Carrying a lower bound's operators from one geometry to the next: 3 electrons in 3 orbitals of the radical O=N[CH]S with its O–N–C–S dihedral at 180°

The radical CH₂NOS (SMILES O=N[CH]S), turned about its N–C bond so that the dihedral O–N–C–S is 180° (from 0°). Bond lengths in Å: O–N 1.22; N–C 1.24. We keep 3 electrons in 3 localized ROHF/6-31G orbitals of the doublet, and freeze the other 36. Filled in the mean field: 1 = π(N–C). Half filled: 2 = π*(O–N). Empty: 3 = π*(N–C).

Let a_p and b_p remove an up and a down electron from orbital p, and E_pq = a_p†a_q + b_p†b_q. Then H = Σ h_pq E_pq + ½ Σ (pq|rs) (E_pq E_rs − δ_qr E_ps) is defined by these rounded integrals, with h_pq = h_qp and (pq|rs) = (qp|rs) = (rs|pq). Any others are set to zero. That can drop small repulsion integrals. With that and the rounding, this H is only a model of the active space. Energies are in millihartree.
h11 = −1398, h22 = −1182, h33 = −1014, h13 = −127
(11|11) = 514, (11|22) = 349, (11|33) = 502, (22|22) = 615, (22|33) = 372, (33|33) = 513
(12|12) = 7, (13|13) = 153, (23|23) = 10
(11|13) = 41, (22|13) = 89, (33|13) = 31
(12|23) = 6

E₀ is the lowest energy of this finite-basis H for N↑ = 2 up and N↓ = 1 down electrons. Write u_p = a_p†a_p and d_p = b_p†b_p for the occupations. ⟨H⟩ is linear in the moments, the expectation values of normal-ordered products, which make up the reduced density matrices (RDMs). As H is real, we can take the state to be real, so that a product and its adjoint have the same moment. Minimizing ⟨H⟩ over all values of the moments that meet a chosen set of necessary conditions is a semidefinite program, and gives a lower bound (the variational 2-RDM method, or bootstrap).

The N-representability conditions that we impose are:
- Sum rules: ⟨(N↑ − 2)X⟩ = ⟨(N↓ − 1)X⟩ = 0, where X is 1, a_p†a_q or b_p†b_q.
- Box bounds: a product of occupations has a moment between 0 and 1, and any other moment is within ±0.5.
- ⟨A†A⟩ ≥ 0 for each single operator A that is a product of one or two creators or annihilators.
- The square O†O has ⟨O†O⟩ ≥ 0 for every real combination O of the operators in a chosen basis, so that their moment matrix ⟨A†B⟩ is positive semidefinite. It has a block for each way of changing N↑ and N↓: a†a (with b†b and 1), a†b, b†a, aa, ba, bb, a†a†, a†b†, b†b†, a, b, a† and b†. Complete blocks give the P (pair), Q (hole pair) and G (particle–hole) conditions.

This H is small enough to diagonalize, so we do that first. To make a trial state, we take the main kets of the exact lowest state, and optimize and round their amplitudes. This trial state, which we don't normalize, gives an upper bound. In its kets, pq creates the singlet pair a_p†b_q† + a_q†b_p†, pp creates a_p†b_p†, and a lone p creates a_p†.
ψ = 200|11 2⟩ − 37|33 2⟩ + 5|23 1⟩ + 2|13 2⟩
Its energy is U ≈ −2801.199, and its correlation energy, counted from its first ket, is 28. The orbitals hold 1.93, 1.00 and 0.07 electrons. By the gap we mean U minus the lower bound, and by a gain or loss a rise or fall of the lower bound. We also solve with complete blocks beforehand, and use that bound and E₀ to judge our progress and decide when to stop.

We start with an empty basis. The bound is then −3278.

At each step we look for single operators or small groups that would rule out the current minimizer, and shortlist them, mainly by cheap estimates that use ψ. We try each candidate by solving again, and keep the one that raises the bound most per operator. Those that we show or work through are picked afterwards: the winner, and a sample that favours large gains and violations. Choices are made before rounding, and ties or very near ties are broken arbitrarily. Gains, losses and computed bounds follow from the rounded gaps, so a very small gain or loss shows as zero. Moments, matrix entries, weights and other diagnostics are each rounded from unrounded values, so they can disagree in the last digits, or show as zero when small. Numbers are computed in floating point unless they are called proved. Proved bounds are rounded outwards, and the windows between them come from the printed numbers, as do percentages. By the minimizer we mean the optimal moments, taken near their analytic centre if they aren't unique.

The dual solution is a certificate: it writes ⟨H⟩ as the bound plus nonnegative terms, such as weighted squares. A term's slack is its value in ψ, so the slacks add up to the gap and show where the bound, or ψ, falls short. In a tight certificate, an operator's square can therefore have a large weight only if the operator nearly annihilates ψ. A certificate's split into squares isn't unique, so squares that we quote in different places can come from different splits.

Step 1. The gap is 477. We try 22 candidates, and show 11.
Terms with most slack, taking at most one from each block: 306(0.5 + ⟨a1†b3†b1a3⟩) has 153; 306(0.5 + ⟨a1†b1†b3a3⟩) has 98; 94(0.5 + ⟨d2a1†a3⟩) has 47.
(a) The minimizer has ⟨a1†b3†b1a3⟩ = −0.5 (0.00 in ψ; coefficient 306 in ⟨H⟩, counting every term with this moment), ⟨u1⟩ = 1, ⟨u3⟩ = 0, ⟨u1d1⟩ = 1 and ⟨u3d3⟩ = 0. For O = b1†a1 − b3†a3,
⟨O†O⟩ = [⟨u1⟩ − ⟨u1d1⟩] + [⟨u3⟩ − ⟨u3d3⟩] + 2⟨a1†b3†b1a3⟩ = 0.00 + 0.00 − 1.00 = −1.00, against less than 0.01 in ψ.
Adding b1†a1 and b3†a3 would constrain ⟨a1†b3†b1a3⟩, whose box-bound term has slack 153. They gain 124.
(b) The minimizer has ⟨u3b1†b3⟩ = 0.5 (0.00 in ψ; coefficient 62 in ⟨H⟩), ⟨d3a1†a3⟩ = 0.5 (0.00 in ψ; coefficient 62 in ⟨H⟩), ⟨u1d3⟩ = 0, ⟨u3d1⟩ = 0, ⟨u1b1†b3⟩ = 0.5, ⟨d1a1†a3⟩ = 0.5 and ⟨a1†b1†b3a3⟩ = −0.5. For O = b3a1 + b1a3 − b3a3 − 0.6 b1a1,
⟨O†O⟩ = ⟨u1d3⟩ + ⟨u3d1⟩ + ⟨u3d3⟩ + 0.36⟨u1d1⟩ + 2⟨a1†b3†b1a3⟩ − 2⟨d3a1†a3⟩ − 1.2⟨u1b1†b3⟩ − 2⟨u3b1†b3⟩ − 1.2⟨d1a1†a3⟩ + 1.2⟨a1†b1†b3a3⟩ = 0.36 (diagonal) − 4.80 (cross terms) = −4.44, against 0.17 in ψ.
Adding b1a1, b3a1, b1a3 and b3a3 would constrain ⟨a1†b3†b1a3⟩, ⟨a1†b1†b3a3⟩, ⟨u3b1†b3⟩, ⟨u1b1†b3⟩ and 2 more, whose box-bound terms have slack 153 + 98 + 33 + 23 + 12 = 319. They gain 340.
(c) The minimizer has ⟨d3⟩ = 0, ⟨u1u3⟩ = 0 and ⟨d1d3⟩ = 0. For O = a1†a3 + b1†b3,
⟨O†O⟩ = [⟨u3⟩ − ⟨u1u3⟩] + [⟨d3⟩ − ⟨d1d3⟩] + 2⟨a1†b3†b1a3⟩ = 0.00 + 0.00 − 1.00 = −1.00, against 0.07 in ψ.
Adding a1†a3 and b1†b3 would constrain ⟨a1†b3†b1a3⟩, whose box-bound term has slack 153. They gain 153.
Gains from other candidates: a3†a1 and b1†b3 → 93; a1†b1 and a3†b3 → 153; b2a1 and b2a3 → 48; b3a1, b1a3 and b3a3 → 198; a1†b1† and a3†b3† → 122; a1†b2†, a2†b1† and a2†b3† → 83; a1†b2†, a2†b1†, a2†b3† and a3†b2† → 104; a1†b3† and a3†b1† → 153.
We keep b1a1, b3a1, b1a3 and b3a3. To see why b3a3 and b1a1 go together, note that b3a3|33 2⟩ = b1a1|11 2⟩. These kets have amplitudes −37 and 200 in ψ, so they cancel in b3a3 + 0.18 b1a1. Its square averages to 0.00002 in ψ, against 0.033 for b3a3 alone. The new certificate has b1a1 in the square of b3a3 + 0.24 b1a1 − 0.22 b1a3 − 0.15 b3a1, with weight 635, and its cross terms with b1a1 supply all of the coefficient 306 of ⟨a1†b1†b3a3⟩ in ⟨H⟩.

In tables, O combines the new operators, and perhaps some already in the basis, so that its square has a negative average at the minimizer.

Steps 2 to 4, showing only what we keep:
step | gap | add | O | ⟨O†O⟩ | in ψ | gain
2 | 137.2 | b2a2 | b2a2 + b1a3 | −1.0 | <0.01 | 28.9
3 | 108.3 | b2a1, b1a2, b3a2, b2a3 | b2a1 + b3a2 + b2a3 + 0.7 b1a2 | −4.6 | 0.44 | 89.1
4 | 19.23 | a1†b1, a1†b3, a3†b1 | a1†b3 + 0.9 a1†b1 − 0.3 a3†b1 | −0.37 | 0.015 | 18.81

With 12 operators added, the gap is 0.420. We stop here, and accept this gap against the 0.004 that complete blocks would leave. We try removing each operator in turn, but drop none.

The sum-of-squares certificate for the conditions that we chose, rounded to rational numbers and verified in exact arithmetic, proves E₀ ≥ −2801.619. These are some of its main squares:
weight | operator | slack
699 | a1†b3 − 0.18 a3†b1 + 0.07 a1†b1 | 0.004
140 | b2a1 + 0.32 b2a3 + 0.05 b1a2 + 0.04 b3a2 | 0.273
138 | b3a3 − 0.38 b1a3 + 0.19 b1a1 | 0.001
124 | b2a3 + 0.07 b3a2 + 0.03 b1a2 | 0.019
Note that a1†b3|33 2⟩ = −a3†b1|11 2⟩. These kets have amplitudes −37 and 200 in ψ, so they cancel in a1†b3 − 0.18 a3†b1. Its square averages to 0.00002 in ψ, against 0.033 for a1†b3 alone.
Since b2a3 takes an electron from the nearly empty π*(N–C), it nearly annihilates ψ, and its square averages to only 0.0006 there.
Since b1a3 takes an electron from the nearly empty π*(N–C), it nearly annihilates ψ, and its square averages to only 0.0001 there.

With the trial state, we have proved −2801.619 ≤ E₀ ≤ −2801.198, a window of 0.421, or 1.5% of ψ's correlation energy. Our earlier diagonalization gave E₀ ≈ −2801.203, so the lower bound is off by 0.416 and the upper by 0.005.

The next geometry: 3 electrons in 3 orbitals of the radical O=N[CH]S with its O–N–C–S dihedral at 90°. We number each geometry's orbitals to match the last as well as we can, by their names, integrals and mean-field density, and carry each operator over by those numbers. H now has these integrals:
h11 = −1458, h22 = −1151, h33 = −1025, h13 = −148
(11|11) = 537, (11|22) = 375, (11|33) = 497, (22|22) = 559, (22|33) = 362, (33|33) = 501
(12|12) = 11, (13|13) = 152, (23|23) = 8
(11|13) = 67, (22|13) = 85, (33|13) = 13
(12|23) = 7

As before, we first diagonalize H, solve with complete blocks, and make a trial state:
ψ = 50|11 2⟩ − 9|33 2⟩ + 2|23 1⟩
Its energy is U ≈ −2819.350, and its correlation energy, counted from its first ket, is 28. The orbitals hold 1.93, 1.00 and 0.07 electrons.

With the same 12 operators, the bound is −2820.613 and the gap is 1.263. This is what removing some of them would lose, for the last H and for this one:
operator | loss before | loss now
a1†b1 | 11.10 | 3.51
a1†b3 | 17.67 | 13.50
a3†b1 | 6.92 | 13.56
b1a2 | 12.53 | 16.87
b2a2 | 28.87 | 32.5
b3a3 | 61.9 | 118.6

If a square averages to −v at the minimizer, forcing it up to zero should raise the bound by about kv²/2, where k is its stiffness. A new operator often gains more than that, since it allows other squares too. One extra solve gives the stiffness of every square: 1/k = gᵀ(∇²Φ)⁻¹g, where g is the gradient of that average with respect to the independent moments, and Φ = −μ Σ log det is the interior-point solver's barrier, summed over the blocks and scalar inequalities, at the central path's point with μ = gap/200. These estimates can be a poor guide, so we leave them out at steps where box bounds account for much of the gap, and out of a step's table, or its set of worked examples, if that has an estimate far above the gap.

Step 1. The gap is 1.263. We try 11 candidates, and show 5.
add | lowest eigenvector of the enlarged matrix | eigenvalue −v | eigenvector's square in ψ | k | kv²/2 | gain
a1†a2, b1†b2 | 0.8 b1†b2 + 0.6 a1†a2 | −0.047 | 0.013 | 880 | 1.0 | 0.785
a2†a1, b1†b2 | 0.7 a2†a1 + 0.7 b1†b2 | −0.040 | 0.0015 | 530 | 0.42 | 0.350
a2†b2 | 0.7 a2†b2 − 0.7 a1†b1 + 0.09 a1†b3 − 0.05 a3†b1 | −0.065 | <0.0001 | 710 | 1.5 | 0.966
a1†b1†, a2†b2† | 0.8 a2†b2† + 0.6 a1†b1† | −0.030 | 0.010 | 600 | 0.27 | 0.399
a1†b2†, a2†b1† | 0.8 a2†b1† + 0.6 a1†b2† | −0.048 | 0.013 | 830 | 1.0 | 0.825
We keep a2†b2, which flips the spin in π*(O–N). The new certificate has a2†b2 in the square of a1†b1 + 0.62 a1†b3 − 0.12 a3†b1 − 0.04 a2†b2, with weight 292, and its cross terms with a2†b2 supply 21 of the coefficient 22 of ⟨a1†b2†b1a2⟩ in ⟨H⟩.

With 1 operator added, the gap is 0.297. We stop here, and accept this gap against the 0.061 that complete blocks would leave. We try removing each operator in turn, but drop none.

The sum-of-squares certificate for the conditions that we chose, rounded to rational numbers and verified in exact arithmetic, proves E₀ ≥ −2819.647. These are some of its main squares:
weight | operator | slack
657 | a1†b3 − 0.18 a3†b1 + 0.03 a1†b1 + … | 0.013
408 | b3a1 + 0.37 b1a3 − 0.14 b3a3 + … | 0.013
266 | b2a3 + 0.06 b2a1 + 0.03 b1a2 + 0.03 b3a2 | 0.030
171 | b3a3 − 0.3 b1a3 + 0.18 b1a1 | 0.002
Note that a1†b3|33 2⟩ = −a3†b1|11 2⟩. These kets have amplitudes −9 and 50 in ψ, so they cancel in a1†b3 − 0.18 a3†b1. Its square averages to 0 in ψ, against 0.031 for a1†b3 alone.

With the trial state, we have proved −2819.647 ≤ E₀ ≤ −2819.349, a window of 0.298, or 1.1% of ψ's correlation energy. Our earlier diagonalization gave E₀ ≈ −2819.411, so the lower bound is off by 0.236 and the upper by 0.062.

The next geometry: 3 electrons in 3 orbitals of the radical O=N[CH]S with its O–N–C–S dihedral at 60°. H now has these integrals:
h11 = −1446, h22 = −1159, h33 = −1026, h12 = −21, h13 = −141, h23 = 7
(11|11) = 530, (11|22) = 371, (11|33) = 499, (22|22) = 556, (22|33) = 371, (33|33) = 504
(12|12) = 12, (13|13) = 150, (23|23) = 14
(11|12) = 4, (11|13) = 59, (11|23) = 5, (22|12) = 17, (22|13) = 84, (22|23) = −28, (33|12) = −3, (33|13) = 21, (33|23) = 4
(12|13) = 17, (12|23) = 4, (13|23) = −14

As before, we first diagonalize H, solve with complete blocks, and make a trial state:
ψ = 100|11 2⟩ − 18|33 2⟩ + 3|22 3⟩ + 2|23 1⟩ − 2|33 1⟩
Its energy is U ≈ −2818.989, and its correlation energy, counted from its first ket, is 28. The orbitals hold 1.93, 1.00 and 0.07 electrons.

With the same 13 operators, the bound is −2832.32 and the gap is 13.33. This is what removing some of them would lose, for the last H and for this one:
operator | loss before | loss now
a1†b1 | 3.66 | 3.78
a2†b2 | 0.966 | 1.22
a3†b1 | 13.64 | 11.30
b1a1 | 12.32 | 51.7
b2a1 | 15.00 | 75.5
b1a2 | 0.080 | 38.7
b1a3 | 203.5 | 229.6
b2a3 | 23.01 | 119.2
b3a3 | 118.8 | 134.5

Step 1. The gap is 13.33. We try 22 candidates, and show 9.
Slack in each block or other part of the certificate, leaving out any that rounds to zero: box bounds 3.5, single operators 0.1, ba 9.7.
add | O | ⟨O†O⟩ | in ψ | gain
1, a1†a2 | a1†a2 − 0.4 | −0.21 | 0.19 | 2.50
1, a2†a1 | a2†a1 − 0.4 | −0.23 | 0.16 | 3.29
a1†a2, a2†a1, u3 | u3 − 0.7 a1†a2 − 0.7 a2†a1 | −1.3 | 0.04 | 4.13
a2†b1 | a1†b1 + a2†b1 | −1.0 | 0 | 11.42
a3a1, a3a2 | a3a1 − a3a2 | −1.0 | 0.03 | 4.13
a1†b1†, a2†b3† | a2†b3† + 0.9 a1†b1† | −0.31 | 0.026 | 5.39
a1†b2†, a2†b2† | a1†b2† + a2†b2† | −1.0 | 0.02 | 4.22
a1†b3†, a2†b3† | a1†b3† + a2†b3† | −1.0 | <0.01 | 4.23
a1†, a2† | a1† + a2† | −1.0 | 0.03 | 4.13
We keep a2†b1, which moves an electron from π(N–C) to π*(O–N) and flips its spin. The new certificate has a2†b1 in the square of a2†b1 − 0.31 a1†b3 − 0.21 a2†b2 + 0.08 a3†b1 + …, with weight 57, and its cross terms with a2†b1 supply 24 of the coefficient 34 of ⟨u2b1†b2⟩ in ⟨H⟩.

Step 2. The gap is 1.909. We try 13 candidates, and show 8.
Terms with most slack: the square of b3a1 − 0.45 b3a3 + 0.42 b2a2 + 0.23 b1a3 + … with weight 255 has 1.12.
(a) The minimizer has ⟨a1†b3†b1a2⟩ = −0.045 (0.00 in ψ; coefficient 34 in ⟨H⟩), ⟨d1⟩ = 0.96, ⟨d3⟩ = 0.03, ⟨u1d1⟩ = 0.96 and ⟨u2d3⟩ = 0.03. For O = a1†b1 − a2†b3,
⟨O†O⟩ = [⟨d1⟩ − ⟨u1d1⟩] + [⟨d3⟩ − ⟨u2d3⟩] + 2⟨a1†b3†b1a2⟩ = 0.000 + 0.000 − 0.090 = −0.090, against 0.0004 in ψ.
Adding a2†b3 would give the enlarged matrix the lowest eigenvalue −0.046, whose eigenvector's square has stiffness 880, which suggests a gain of 0.93. It gains 1.305.
(b) The minimizer has ⟨a1†b1†b2a2⟩ = −0.032 (0.000 in ψ; coefficient 24 in ⟨H⟩), ⟨d1⟩ = 0.961, ⟨d2⟩ = 0.005, ⟨u1d2⟩ = 0.005 and ⟨u2d1⟩ = 0.961. For O = a1†b2 − a2†b1,
⟨O†O⟩ = [⟨d2⟩ − ⟨u1d2⟩] + [⟨d1⟩ − ⟨u2d1⟩] + 2⟨a1†b1†b2a2⟩ = 0.000 + 0.000 − 0.064 = −0.064, against 0.0009 in ψ.
Adding a1†b2 would give eigenvalue −0.036 and stiffness 710, so we expect 0.46. It gains 0.852.
(c) The minimizer has ⟨d3⟩ = 0.0333 (0.0321 in ψ). For A = a1†b3† and B = a1†b2†,
⟨A†A⟩ = 1 − ⟨u1⟩ − ⟨d3⟩ + ⟨u1d3⟩ = 0.0000
⟨A†B⟩ = −⟨b2†b3⟩ + ⟨u1b2†b3⟩ = −0.0058, ⟨B†B⟩ = 1 − ⟨u1⟩ − ⟨d2⟩ + ⟨u1d2⟩ = 0.031
So O = A + 0.2B has ⟨O†O⟩ = −0.0011, against 0.00003 in ψ.
Adding a1†b2† and a1†b3† would give eigenvalue −0.0011 and stiffness 200000, so we expect 0.12. They gain 0.122.
Gains from other candidates: a1†a2, a3†a1 and b1†b3 → 0.619; a1†a2 and b1†b3 → 0.081; a3†b3 → 0.510; a1†b1† and a2†b2† → 0.161; a1†b3† and a2†b1† → 0.799.
We keep a2†b3, which moves an electron from π*(N–C) to π*(O–N) and flips its spin. The new certificate has a2†b3 in the square of a2†b3 − 0.38 a2†b2 − 0.19 a1†b3 − 0.09 a1†b1 + …, with weight 180, and its cross terms with a2†b3 supply 32 of the coefficient 34 of ⟨a1†b3†b1a2⟩ in ⟨H⟩.

With 2 operators added, the gap is 0.604. We stop here, and accept this gap against the 0.079 that complete blocks would leave. We try removing each operator in turn, but drop none.

The sum-of-squares certificate for the conditions that we chose, rounded to rational numbers and verified in exact arithmetic, proves E₀ ≥ −2819.593. These are some of its main squares:
weight | operator | slack
731 | a1†b3 − 0.18 a3†b1 + 0.07 a1†b1 − 0.05 a2†b3 + … | <0.0001
330 | b2a2 − 0.18 b3a2 − 0.1 b2a3 + 0.04 b3a3 + … | 0.33
236 | b2a3 + 0.18 b3a3 + 0.11 b2a1 + 0.08 b1a1 + … | 0.06
190 | b1a3 − 0.38 b3a3 − 0.07 b1a1 + … | 0.03
Note that a1†b3|33 2⟩ = −a3†b1|11 2⟩. These kets have amplitudes −18 and 100 in ψ, so they cancel in a1†b3 − 0.18 a3†b1. Its square averages to 0 in ψ, against 0.031 for a1†b3 alone.

With the trial state, we have proved −2819.593 ≤ E₀ ≤ −2818.988, a window of 0.605, or 2.2% of ψ's correlation energy. Our earlier diagonalization gave E₀ ≈ −2819.068, so the lower bound is off by 0.525 and the upper by 0.080.

Here is a summary, with the gap that each H has if we give it the final basis, or complete blocks:
O–N–C–S in degrees | gap at first | added | dropped | kept | gap then | with the final basis | with complete blocks
180 | 477 | 12 | 0 | 12 | 0.420 | 0.081 | 0.004
90 | 1.263 | 1 | 0 | 13 | 0.297 | 0.297 | 0.061
60 | 13.33 | 2 | 0 | 15 | 0.604 | 0.604 | 0.079